Building the Kantorovich potential of three electrons on 9 sites of a triangular lattice

A finite lattice model has three electrons, at most one per site. Along two unit vectors at 60°, the sites are A (2,0), B (5,0), C (1,1), D (2,1), E (3,1), F (0,2), G (2,2), H (3,2), J (1,3):

    A     B
   C D E
  F   G H
     J

The Coulomb pair energy 60/r is rounded to w = 60, 35, 30, 23, 20, 17, 14 at squared distances r² = 1, 3, 4, 7, 9, 13, 19. The mean occupations are ρ = A 0.2, B 0.1, C 0.2, D 0.3, E 0.2, F 0.3, G 0.5, H 0.3, J 0.9. A plan is a mixture of configurations (lists of occupied sites) with these means, and V is the least mean repulsion of any plan. No quantum state with these occupations has less.

The pair energies are
   B  C  D  E  F  G  H  J
A 20 60 60 35 30 30 23 23
B    17 23 35 14 23 30 17
C       60 30 60 35 23 30
D          60 35 60 35 35
E             23 60 60 30
F                30 20 35
G                   60 60
H                      35

Given any potential u on the sites, call a configuration's repulsion minus its sum of u its net energy. If c is the lowest of the 84 net energies, averaging gives V ≥ c + Σ u_i ρ_i. Start from the Hartree potential Σ_{j≠i} w_ij ρ_j, rounded: u = A 91, B 61, C 107, D 121, E 116, F 87, G 126, H 102, J 80. The lowest is CEG, with c = 125 − 107 − 116 − 126 = −224, so V ≥ −224 + 296.9 = 72.9.

If every lowest configuration has at most k electrons in a set S, but ρ(S) > k, raising u on S by δ gains δ(ρ(S) − k), until a fuller configuration ties. Each step scans many sets for an S with a large gain. It lists the configurations that are lowest, then one that ties with them soonest and its present net energy.
1. S = GJ has ρ = 1.4 but gets 1 from CEG. CGJ has 2 there, at 125 − 107 − 126 − 80 = −188, so δ = 36. Now u = (91, 61, 107, 121, 116, 87, 162, 102, 116), c = −260, V ≥ 87.3.
2. S = BDFHJ has ρ = 1.9 but gets at most 1 from CEG, CGJ. DHJ has 3 there, at 105 − 121 − 102 − 116 = −234, so δ = 26/2 = 13. Now u = (91, 74, 107, 134, 116, 100, 162, 115, 129), c = −273, V ≥ 99.
3. S = EFJ has ρ = 1.4 but gets 1 from CGJ, DHJ. FGJ has 2 there, at 125 − 100 − 162 − 129 = −266, so δ = 7. Now u = (91, 74, 107, 134, 123, 107, 162, 115, 136), c = −280, V ≥ 101.8.
4. S = AB has ρ = 0.3 but gets none from CGJ, DHJ, FGJ. AGJ has 1 there, at 113 − 91 − 162 − 136 = −276, so δ = 4. Now u = (95, 78, 107, 134, 123, 107, 162, 115, 136), c = −280, V ≥ 103.
5. S = BEJ has ρ = 1.2 but gets 1 from AGJ, BFG, CGJ, DHJ, FGJ. EFJ has 2 there, at 88 − 123 − 107 − 136 = −278, so δ = 2. Now u = (95, 80, 107, 134, 125, 107, 162, 115, 138), c = −282, V ≥ 103.4.

The lowest configurations can now be mixed into ρ, and such a plan attains the bound:
probability | configuration | repulsion | sum of u
0.3 | DHJ | 35 + 35 + 35 = 105 | 387
0.2 | AGJ | 30 + 23 + 60 = 113 | 395
0.2 | CGJ | 35 + 30 + 60 = 125 | 407
0.2 | EFJ | 23 + 30 + 35 = 88 | 370
0.1 | BFG | 14 + 23 + 30 = 67 | 349
Hence V = 0.3·105 + 0.2·113 + 0.2·125 + 0.2·88 + 0.1·67 = 103.4, which is 45.06 below the mean field, Σ_{i<j} w_ij ρ_i ρ_j = 148.46. Relative to that 45.06, the gap was 68% initially, 36% after step 1, 3.6% after step 3 and 0.89% after step 4.

Other starting points would have given:
trial potential | u, rounded | lowest | V ≥ | gap
zero | 0, 0, 0, 0, 0, 0, 0, 0, 0 | ABJ | 60 | 96%
the Fermi–Amaldi potential, 2/3 of Σ_{j≠i} w_ij ρ_j | 60, 41, 71, 81, 78, 58, 84, 68, 53 | BCG | 76.7 | 59%
the potential of ρ less the one unit of charge nearest the site (its own first) | 51, 36, 59, 79, 68, 58, 96, 60, 74 | BFG | 89.9 | 30%